Ising chain, with J₁, J₂, J₃, J₄, K and h

An infinite chain has spins σ = ±1. The energy is the sum over i of w = J₁σᵢ₋₁σᵢ + J₂σᵢ₋₂σᵢ + J₃σᵢ₋₃σᵢ + J₄σᵢ₋₄σᵢ + Kσᵢ₋₄σᵢ₋₂σᵢ − hσᵢ. Bound the least energy per site, E₀, over all sequences, for (J₁, J₂, J₃, J₄, K, h) = (3, 1, 2, 3, 1, 4) and (−1, 2, 2, 1, −2, 4).

A sequence is a walk v → v′ on 16 states, the last four symbols, and w(x) is the cost of appending x. For any function u, u(v′) − u(v) telescopes, so E₀ ≥ min [w + u(v′) − u(v)] over all steps. Any cycle's mean cost is an upper bound, and the best u reaches the minimum mean cycle.

For (3, 1, 2, 3, 1, 4), no step is cheaper than appending + to −−+−, so E₀ ≥ −3 + 1 − 2 − 3 − 1 − 4 = −12.

v | w(+) | w(−)
++++ | 6 | −6
+++− | 0 | 0
++−+ | 2 | −2
++−− | −4 | 4
+−++ | 2 | −2
+−+− | −4 | 4
+−−+ | −2 | 2
+−−− | −8 | 8
−+++ | −2 | 2
−++− | −8 | 8
−+−+ | −2 | 2
−+−− | −8 | 8
−−++ | −6 | 6
−−+− | −12 | 12
−−−+ | −6 | 6
−−−− | −12 | 12

Write the state as abde. A linear program finds the best polynomial u of each degree.
Karp's algorithm finds the cycle (++−+−), which gives E₀ ≤ −18/5. Gaps are relative to the full range of the energy per site, from the minimum to the maximum mean cycle, 78/5.
Degree 1, 4 coefficients: u = 3e/2 gives E₀ ≥ −9, a gap of 35%.
Degree 2, 10 coefficients: u = (3a + 3b + 3d + 5e − ad − 4ae − be − 2de)/2 gives E₀ ≥ −4, a gap of 2.6%.
Degree 3, 14 coefficients: u = (32a + 41b + 31d + 43e − 22ab − 4ad − 16ae − 29bd − 13be − 39de − 4abd + 4abe − 6ade + 3bde)/20 gives E₀ ≥ −18/5. Then no excess Δ = w + u(v′) − u(v) + 18/5 is negative:

v | u | Δ(+) | Δ(−)
++++ | 21/20 | 48/5 | 0
+++− | 69/20 | 6 | 0
++−+ | 117/20 | 14/5 | 0
++−− | −3/20 | 8/5 | 6/5
+−++ | 61/20 | 26/5 | 0
+−+− | 17/4 | 0 | 4/5
+−−+ | 37/20 | 0 | 0
+−−− | −131/20 | 0 | 24/5
−+++ | 53/20 | 0 | 32/5
−++− | 29/20 | 0 | 10
−+−+ | 93/20 | 0 | 26/5
−+−− | −51/20 | 0 | 38/5
−−++ | 1/4 | 0 | 54/5
−−+− | −15/4 | 0 | 84/5
−−−+ | −43/20 | 0 | 8
−−−− | −267/20 | 14/5 | 78/5

Δ vanishes along +−+− → −+−+ → +−++ → −++− → ++−+ → +−+−, which repeats (++−+−), so E₀ = (J₂ + J₃ + K − 3J₁ − 3J₄ − h)/5 = −18/5. No other cycle ties. A cheapest fault, …(++−+−) −+−++−+− (++−+−)…, pays 4/5 on +−+− → −+−−. Now vary h ≥ 0 alone. As E₀ is concave, certificates at the crossings and limits (not shown) prove the whole table.

a ground state | E₀ | range
(++−+−−+−) | −7/2 | 0 ≤ h ≤ 7/2
(++−+−) | (−14 − h)/5 | 7/2 ≤ h ≤ 6
(++++−−) | (−6 − h)/3 | 6 ≤ h ≤ 27/2
(++++−) | (8 − 3h)/5 | 27/2 ≤ h ≤ 21
(+) | 10 − h | h ≥ 21

For (−1, 2, 2, 1, −2, 4), no step is cheaper than appending + to −−−+, so E₀ ≥ −1 − 2 − 2 − 1 − 2 − 4 = −12.

v | w(+) | w(−)
++++ | −2 | 2
+++− | 0 | 0
++−+ | −2 | 2
++−− | 0 | 0
+−++ | −6 | 6
+−+− | −4 | 4
+−−+ | −6 | 6
+−−− | −4 | 4
−+++ | 0 | 0
−++− | 2 | −2
−+−+ | −8 | 8
−+−− | −6 | 6
−−++ | −4 | 4
−−+− | −2 | 2
−−−+ | −12 | 12
−−−− | −10 | 10

Karp's algorithm finds the cycle (+++−−−), which gives E₀ ≤ −10/3. Gaps are relative to the full range, 40/3.
Degree 1, 4 coefficients: u = a + b + 3d + 2e gives E₀ ≥ −6, a gap of 20%.
Degree 2, 10 coefficients: u = 2a + 2b + 3d + 3e − ad gives E₀ ≥ −4, a gap of 5.0%.
Degree 3, 14 coefficients: u = (4a + 4b + 8d + 8e − 4ad − 2ae − 2be + abd)/3 gives E₀ ≥ −10/3. Then no excess Δ = w + u(v′) − u(v) + 10/3 is negative:

v | u | Δ(+) | Δ(−)
++++ | 17/3 | 4/3 | 8/3
+++− | 3 | 8/3 | 0
++−+ | 7/3 | 8/3 | 4/3
++−− | −1/3 | 16/3 | 0
+−++ | 11/3 | 0 | 20/3
+−+− | −5/3 | 0 | 8/3
+−−+ | 5/3 | 4/3 | 16/3
+−−− | −11/3 | 0 | 0
−+++ | 19/3 | 8/3 | 0
−++− | 1 | 20/3 | 0
−+−+ | −1 | 0 | 32/3
−+−− | −19/3 | 16/3 | 12
−−++ | 17/3 | 0 | 8/3
−−+− | −7/3 | 8/3 | 4/3
−−−+ | −3 | 0 | 16
−−−− | −11 | 4/3 | 40/3

Δ vanishes along +−−− → −−−+ → −−++ → −+++ → +++− → ++−− → +−−−, which repeats (+++−−−), so E₀ = (J₁ − J₂ − 3J₃ − J₄)/3 = −10/3. No other cycle ties. A cheapest fault, …(+++−−−) −+++−−− (+++−−−)…, pays 4/3 on −−−− → −−−+. Now vary h ≥ 0 alone.

a ground state | E₀ | range
(++−−−−) | (h − 12)/3 | 0 ≤ h ≤ 3/2
(+++−−−−) | (h − 26)/7 | 3/2 ≤ h ≤ 8/3
(+++−−−) | −10/3 | 8/3 ≤ h ≤ 16/3
(+) | 2 − h | h ≥ 16/3